Casimir bounds for V₆ as a doubly bridged pair of triangles

All 6 sites are V⁴⁺ (s = 1/2). H = Σ J Sᵢ·Sⱼ over 8 bonds (model values, cm⁻¹):
J = 200 on 3–4
J = 120 on 2–5
J = 60 on 1–2, 1–3, 2–3, 4–5, 4–6, 5–6
Bound E₀, the lowest of its 64 energies, by splitting H into solvable pieces.

Bounds are rounded outwards (lower ones down, upper ones up). Gaps, the slack and its shares come from the printed numbers.

If H is a sum of pieces, E₀ is at least the sum of their lowest eigenvalues. S(A) sums the spins on the sites A, so S(A)² = Σ s(s+1) + 2Σ Sᵢ·Sⱼ. Two such spins of sizes a and b, coupled to c (written a ⊗ b → c), have S(A)·S(B) = [c(c+1) − a(a+1) − b(b+1)]/2. Images are under (1 6)(2 5)(3 4).

Minimizing each bond, E₀ ≥ −6×60×(1/2)×(1/2 + 1) − 120×(1/2)×(1/2 + 1) − 200×(1/2)×(1/2 + 1) = −510. That would need S₂·S(1,3,5) = −3×0.75 = −2.25, below its minimum −1.25.

A star is a site with some of its neighbours. A linear program shares the couplings among stars:
  60 S₂·S(1,3,5) ≥ −60×(1/2)×(3/2 + 1) = −75; likewise S₅·S(2,4,6)
  60 S₃·S(1,4) ≥ −60×(1/2)×(1 + 1) = −60; likewise S₄·S(3,6)
  80 S₃·S₄ ≥ −80×(1/2)×(1/2 + 1) = −60
Pairs in several pieces get their full J: 2×60 = 120 on 2–5; 80 + 2×60 = 200 on 3–4 (and pairs equivalent by symmetry). So E₀ ≥ −2×75 − 2×60 − 60 = −330. Triangles such as S(1,2,3)² gain nothing. Bicliques such as S(2,4)·S(3,5) gain nothing.

S(A)², S(B)² and S(A)·S(B) commute, so mixed pieces are solvable too, bonded or not:
  12 S(1,6)·S(2,3,4,5) + 24 S(2,3,4,5)² is least at 1 ⊗ 0 → 1: 12×0 + 24×0 = 0
  −24 S₁·S(4,5) + 6 S(4,5)² is least at 1/2 ⊗ 1 → 3/2: −24×0.5 + 6×2 = 0 [2 images]
  18 S(1,2,5)² ≥ 18×(1/2)×(3/2) = 13.5; likewise S(2,5,6)²
  18 S(1,3,4)² ≥ 18×(1/2)×(3/2) = 13.5; likewise S(3,4,6)²
  −24 S₂·S(4,6) + 6 S(4,6)² is least at 1/2 ⊗ 1 → 3/2: −24×0.5 + 6×2 = 0 [2 images]
  −24 S₃·S(5,6) + 6 S(5,6)² is least at 1/2 ⊗ 1 → 3/2: −24×0.5 + 6×2 = 0 [2 images]
  80 S₃·S₄ ≥ −80×(1/2)×(1/2 + 1) = −60
Pairs in several pieces get their full J: 36 + 2×12 = 60 on 1–2, 1–3; 36 + 12 − 2×24 = 0 on 1–4, 1–5; 48 + 12 = 60 on 2–3; 48 − 2×24 = 0 on 2–4; 48 + 2×36 = 120 on 2–5; 80 + 48 + 2×36 = 200 on 3–4 (and pairs equivalent by symmetry). Subtract the squares' s(s+1) terms, 384×0.75 = 288. So E₀ ≥ 2×13.5 + 2×13.5 − 60 − 288 = −294.

Any state's mean energy bounds E₀ from above. A collinear state with 2, 4 down frustrates 1–3, 5–6 and gives −50 − 30 − 4×15 + 2×15 = −110. In a coupled state Sᵢ acts as gᵢS(A) (projection theorem), with g = 1 at first. Joining A to B adds the energy K times the product S(A)·S(B), where K = Σ J gᵢgⱼ over the bonds between them:
  Align S(1,5) to 1: g = 1/2.
  Align S(2,6) to 1: g = 1/2.
  S₃ with S₄, 1/2 ⊗ 1/2 → 0: product (0 − 0.75 − 0.75)/2 = −0.75, K = 200, energy −150.
  S(1,5) with S(2,6), 1 ⊗ 1 → 0: product (0 − 2 − 2)/2 = −2, K = 2×60×(1/2)×(1/2) + 120×(1/2)×(1/2) = 60, energy −120.
So E₀ ≤ −150 − 120 = −270, with S = 0.

method | certified E₀ | relative gap to −278.598
8 bonds | ≥ −510.00 | 83%
+ 18 stars | ≥ −330.00 | 18%
+ 2 triangles | ≥ −330.00 | 18%
+ 1 biclique | ≥ −330.00 | 18%
12 pieces as above | ≥ −294.00 | 5.5%
SDP, ⟨O†O⟩ ≥ 0 for O linear in the spins (9 moments, <0.1 s) | ≥ −375.01 | 35%
SDP, O quadratic (36 moments, <0.1 s) | ≥ −278.599 | <0.001%
collinear | ≤ −110.00 | 61%
coupled | ≤ −270.00 | 3.1%
diagonalization (blocks ≤ 9, <0.1 s) | −278.599 to −278.598 | 0

Uncertified ⟨Sᵢ·Sⱼ⟩, averaged over images, in the ground state (coupled state in brackets): −0.369 (−0.500) on 1–2, −0.136 (0.000) on 1–3, −0.047 (0.000) on 2–3, −0.589 (−0.500) on 2–5, −0.708 (−0.750) on 3–4. The last split's slack, −278.598 + 294 = 15.402, divides among its pieces by how far their means in that state (from unrounded correlations) exceed their minima:
piece | mean | minimum | share with images
12 S(1,6)·S(2,3,4,5) + 24 S(2,3,4,5)² | 4.4 | 0 | 29%
80 S₃·S₄ | −56.64 | −60 | 22%
−24 S₂·S(4,6) + 6 S(4,6)² | 1.24 | 0 | 16%
−24 S₃·S(5,6) + 6 S(5,6)² | 1.17 | 0 | 15%
−24 S₁·S(4,5) + 6 S(4,5)² | 0.70 | 0 | 9%
18 S(1,2,5)² | 13.85 | 13.5 | 5%
18 S(1,3,4)² | 13.85 | 13.5 | 5%
Rounding makes the shares total 101%.

Diagonalization finds S = 0 for the ground state. It puts other total spins, led by 1, above −257.55, so at least 21.048 cm⁻¹ higher.